Local energies for the three-state quantum Potts model on an open chain of four sites

The bonds ⟨ij⟩ are 1–2, 2–3, 3–4. Each site has one of three colours. A bond with equal colours has energy J, and each change of one site's colour has amplitude −h. Enclose the lowest eigenvalue E₀ for
  (a) J = −1 on 2–3 and −4 elsewhere; h = 1
  (b) J = 4; h = 1 on sites 1, 4 and 2 elsewhere

Bounds are rounded outwards (lower ones down, upper ones up). Percentages come from the rounded numbers as printed.

(a) No off-diagonal element is positive, so by Perron–Frobenius some ground state is nonnegative and has every symmetry. Up to the site permutation (1 4)(2 3), and renaming the colours, the amplitudes (with their weights) are ψ₁ on AAAA (3), ψ₂ on AAAB (12), ψ₃ on AABA (12), ψ₄ on AABB (6), ψ₅ on AABC (12), ψ₆ on ABAB (6), ψ₇ on ABAC (12), ψ₈ on ABBA (6), ψ₉ on ABBC (6), ψ₁₀ on ABCA (6). The weight w counts the configurations that share an amplitude. H is symmetric for the squared norm Σ wψ², and ⟨H⟩ = Σ wψ(Hψ)/Σ wψ². On the amplitudes, H acts as
  (Hψ)₁ = −9ψ₁ − 4ψ₂ − 4ψ₃
  (Hψ)₂ = −ψ₁ − 6ψ₂ − ψ₄ − ψ₅ − ψ₆ − ψ₇ − ψ₈ − ψ₉
  (Hψ)₃ = −ψ₁ − 5ψ₃ − ψ₄ − ψ₅ − ψ₆ − ψ₇ − ψ₈ − ψ₁₀
  (Hψ)₄ = −2ψ₂ − 2ψ₃ − 8ψ₄ − 4ψ₅
  (Hψ)₅ = −ψ₂ − ψ₃ − 2ψ₄ − 4ψ₅ − 2ψ₇ − ψ₉ − ψ₁₀
  (Hψ)₆ = −2ψ₂ − 2ψ₃ − 4ψ₇
  (Hψ)₇ = −ψ₂ − ψ₃ − 2ψ₅ − 2ψ₆ − ψ₉ − ψ₁₀
  (Hψ)₈ = −2ψ₂ − 2ψ₃ − ψ₈ − 2ψ₉ − 2ψ₁₀
  (Hψ)₉ = −2ψ₂ − 2ψ₅ − 2ψ₇ − 2ψ₈ − ψ₉
  (Hψ)₁₀ = −2ψ₃ − 2ψ₅ − 2ψ₇ − 2ψ₈
The row sums are −17, −13, −12, −16, −12, −8, −8, −9, −9, −8, so E₀ ≥ −17 (Gershgorin).

For any positive ψ, the lowest level is a weighted average of the entry-by-entry ratios Hψ/ψ, as the overlap of ψ with that nonnegative ground state shows. So the least ratio is a lower bound (Barta), while ⟨H⟩ is an upper bound. ψ = (4, 2, 2, 4, 2, 1, 1, 1, 1, 1) gives Hψ = (−52, −26, −24, −48, −24, −12, −12, −13, −13, −12), with ratios −13, −13, −12, −12, −12, −12, −12, −13, −13, −12. The least gives E₀ ≥ −13, and ⟨H⟩ = (−624 − 624 − 576 − 1152 − 576 − 72 − 144 − 78 − 78 − 72)/(48 + 48 + 48 + 96 + 48 + 6 + 12 + 6 + 6 + 6) = −37/3 ≤ −12.3333.

ψ = (17, 8, 7, 13, 7, 4, 4, 4, 4, 4) gives Hψ = (−213, −101, −88, −162, −85, −46, −45, −50, −50, −44), with ratios of about −12.53, −12.625, −12.57, −12.46, −12.14, −11.5, −11.25, −12.5, −12.5, −11. The least gives E₀ ≥ −101/8 = −12.625, and ⟨H⟩ = (−10863 − 9696 − 7392 − 12636 − 7140 − 1104 − 2160 − 1200 − 1200 − 1056)/(867 + 768 + 588 + 1014 + 588 + 96 + 192 + 96 + 96 + 96) ≤ −12.3715.

Hence −12.625 ≤ E₀ ≤ −12.3715, a gap of 7.5% of the trial energy's depth below the best unsymmetrized configuration (at −9). Numerically (uncertified) E₀ ≈ −12.3893, so the lower bound has 93% of the slack.

(b) Now
  (Hψ)₁ = 12ψ₁ − 4ψ₂ − 8ψ₃
  (Hψ)₂ = −ψ₁ + 7ψ₂ − 2ψ₄ − 2ψ₅ − 2ψ₆ − 2ψ₇ − ψ₈ − ψ₉
  (Hψ)₃ = −2ψ₁ + 2ψ₃ − ψ₄ − ψ₅ − ψ₆ − ψ₇ − 2ψ₈ − 2ψ₁₀
  (Hψ)₄ = −4ψ₂ − 2ψ₃ + 8ψ₄ − 6ψ₅
  (Hψ)₅ = −2ψ₂ − ψ₃ − 3ψ₄ + 4ψ₅ − 3ψ₇ − 2ψ₉ − ψ₁₀
  (Hψ)₆ = −4ψ₂ − 2ψ₃ − 6ψ₇
  (Hψ)₇ = −2ψ₂ − ψ₃ − 3ψ₅ − 3ψ₆ − 2ψ₉ − ψ₁₀
  (Hψ)₈ = −2ψ₂ − 4ψ₃ + 4ψ₈ − 2ψ₉ − 4ψ₁₀
  (Hψ)₉ = −2ψ₂ − 4ψ₅ − 4ψ₇ − 2ψ₈ + 4ψ₉
  (Hψ)₁₀ = −4ψ₃ − 2ψ₅ − 2ψ₇ − 4ψ₈
The row sums are 0, −4, −8, −4, −8, −12, −12, −8, −8, −12, so E₀ ≥ −12.

ψ = (3, 3, 4, 3, 4, 6, 6, 4, 4, 6) gives Hψ = (−8, −28, −37, −20, −35, −56, −54, −38, −38, −52), with ratios of about −2.67, −9.33, −9.25, −6.67, −8.75, −9.33, −9, −9.5, −9.5, −8.67. The least gives E₀ ≥ −19/2 = −9.5, and ⟨H⟩ = (−72 − 1008 − 1776 − 360 − 1680 − 2016 − 3888 − 912 − 912 − 1872)/(27 + 108 + 192 + 54 + 192 + 216 + 432 + 96 + 96 + 216) = −4832/543 ≤ −8.8987.

ψ = (6, 9, 11, 8, 11, 18, 17, 12, 12, 16) gives Hψ = (−52, −75, −100, −60, −100, −160, −156, −102, −106, −148), with ratios of about −8.67, −8.33, −9.09, −7.5, −9.09, −8.89, −9.18, −8.5, −8.83, −9.25. The least gives E₀ ≥ −37/4 = −9.25, and ⟨H⟩ = (−936 − 8100 − 13200 − 2880 − 13200 − 17280 − 31824 − 7344 − 7632 − 14208)/(108 + 972 + 1452 + 384 + 1452 + 1944 + 3468 + 864 + 864 + 1536) = −9717/1087 ≤ −8.9392.

Hence −9.25 ≤ E₀ ≤ −8.9392, a gap of 3.5% of the trial energy's depth below the best unsymmetrized configuration (at 0). Numerically E₀ ≈ −8.9492, so the lower bound has 97% of the slack.